Testing the harmonic approximation for a cosh-type well on the line

(a) A particle on the line has H = −d²/dx² + V with V = (1/2) cosh⁴x − 8 sech²x (ħ²/2m = 1). E₀ is its lowest energy. Let C be the estimate of E₀ from the harmonic approximation at the minimum of V. Prove or refute the claim E₀ ≥ C.
(b) As in (a), with V = 4 cosh⁴x − 8 sech²x.
(c) As in (a), with V = 9 cosh⁴x − 8 sech²x.

Bounds are rounded outwards (lower ones down, upper ones up), and in the proof C is rounded towards E₀. Gaps and percentages come from the rounded numbers as printed.

(a) The ground state has no node, so work among even states. Put y = sech²x ∈ (0, 1], so that y′ = −2y tanh x, tanh²x = 1 − y and V = 1/(2y²) − 8y.

V is least at x = 0, where V ≈ −15/2 + 9x², a 1-dimensional oscillator. So C = −15/2 + 3 = −9/2 = −4.5.

The state ψ = (sech x)^a has ⟨yⁿ⁺¹⟩/⟨yⁿ⟩ = 2(a + n)/(2a + 2n + 1), and kinetic energy a²/(2a + 1). So ⟨H⟩ = a²/(2a + 1) + (2a − 1)(2a − 3)/(8(a − 1)(a − 2)) − 16a/(2a + 1), which has a minimum near a = 3.36, and a = 3 gives E₀ ≤ 9/7 + 15/16 − 48/7 = −519/112 < −4.633. That is less than C, so the claim is false.

A valid lower bound. For real W(x), integrating ‖ψ′ + Wψ‖² by parts gives H = A†A + U, with A = d/dx + W and U = V + W′ − W². As A†A ≥ 0, E₀ ≥ inf U, and a number lies under U if the difference can be written with no negative term. With W = (a/y + b) tanh x, U = (1/2 − a²)/y² + (a² − 2ab + 2a)/y + 2ab − b² − a + (b² + b − 8)y, and inf U is largest near a = 0.517 and b = 2.25. For W = (1/(2y) + 34/15) tanh x,
  W′ = 1/y − 1/2 + 34y/15 and W² = 1/(4y²) + 121/(60y) + 646/225 − 1156y/225
  U = 1/(4y²) − 61/(60y) − 1517/450 − 134y/225
  y²(U + 71/15) = 1/4 − 61y/60 + 613y²/450 − 134y³/225 = (1 − y)[(529/900)(y − 15/23)² + 7y²/900] ≥ 0
so E₀ ≥ −71/15 > −4.734.

So −4.734 ≤ E₀ ≤ −4.633, a gap of 3.6% of the zero-point energy (2.78). Numerically (uncertified) E₀ ≈ −4.7180. On the same scale the lower bound misses it by 0.58%, and the upper by 3.1%. C = −4.5 lies above the numerical E₀ by 7.8% of that scale.

(b) Put y = sech²x ∈ (0, 1], so that y′ = −2y tanh x, tanh²x = 1 − y and V = 4/y² − 8y.

V is least at x = 0, where V ≈ −4 + 16x², a 1-dimensional oscillator. So C = −4 + 4 = 0.

With W = (a/y + b) tanh x, U = (4 − a²)/y² + (a² − 2ab + 2a)/y + 2ab − b² − a + (b² + b − 8)y, and inf U is largest near a = 1.92 and b = 2.27. For W = (15/(8y) + 37/16) tanh x,
  W′ = 15/(4y) − 15/8 + 37y/16 and W² = 225/(64y²) + 165/(32y) − 851/256 − 1369y/256
  U = 31/(64y²) − 45/(32y) + 371/256 − 87y/256
  y²(U − 7/40) = 31/64 − 45y/32 + 1631y²/1280 − 87y³/256 = (y − 4/5)²(5521/8960 − 87y/256) + (4/35)(y − 71/80)² ≥ 0
so E₀ ≥ 7/40 = 0.175. That exceeds C, so the claim is true here.

Upper bound. The mean energy of any trial state is at least E₀. The state ψ = (sech x)^a has ⟨yⁿ⁺¹⟩/⟨yⁿ⟩ = 2(a + n)/(2a + 2n + 1), and kinetic energy a²/(2a + 1). So ⟨H⟩ = a²/(2a + 1) + (2a − 1)(2a − 3)/((a − 1)(a − 2)) − 16a/(2a + 1), which has a minimum near a = 5.11, and a = 5 gives E₀ ≤ 25/11 + 21/4 − 80/11 = 1/4 = 0.25.

So 0.175 ≤ E₀ ≤ 0.250, a gap of 1.8% of the zero-point energy (4.19). Numerically (uncertified) E₀ ≈ 0.1896. On the same scale the lower bound misses it by 0.35%, and the upper by 1.4%. C = 0 lies below the numerical E₀ by 4.5% of that scale.

(c) Put y = sech²x ∈ (0, 1], so that y′ = −2y tanh x, tanh²x = 1 − y and V = 9/y² − 8y.

V is least at x = 0, where V ≈ 1 + 26x², a 1-dimensional oscillator. So C = 1 + √26 < 6.100.

With W = (a/y + b) tanh x, U = (9 − a²)/y² + (a² − 2ab + 2a)/y + 2ab − b² − a + (b² + b − 8)y, and inf U is largest near a = 3.00 and b = 2.44. For W = (47/(16y) + 5/2) tanh x,
  W′ = 47/(8y) − 47/16 + 5y/2 and W² = 2209/(256y²) + 1551/(256y) − 135/16 − 25y/4
  U = 95/(256y²) − 47/(256y) + 11/2 + 3y/4
  y²(U − 77/12) = 95/256 − 47y/256 − 11y²/12 + 3y³/4 = (y − 7/8)²(19/48 + 3y/4) + (209/3072 − 25y/384) ≥ 0
so E₀ ≥ 77/12 > 6.416. That exceeds C, so the claim is true here.

Upper bound. The state ψ = (sech x)^a has ⟨yⁿ⁺¹⟩/⟨yⁿ⟩ = 2(a + n)/(2a + 2n + 1), and kinetic energy a²/(2a + 1). So ⟨H⟩ = a²/(2a + 1) + 9(2a − 1)(2a − 3)/(4(a − 1)(a − 2)) − 16a/(2a + 1), which has a minimum near a = 6.46, and a = 6 gives E₀ ≤ 36/13 + 891/80 − 96/13 = 6783/1040 < 6.523.

So 6.416 ≤ E₀ ≤ 6.523, a gap of 2.0% of the zero-point energy (5.44). Numerically (uncertified) E₀ ≈ 6.4444. On the same scale the lower bound misses it by 0.52%, and the upper by 1.4%. C ≈ 6.0990 lies below the numerical E₀ by 6.3% of that scale.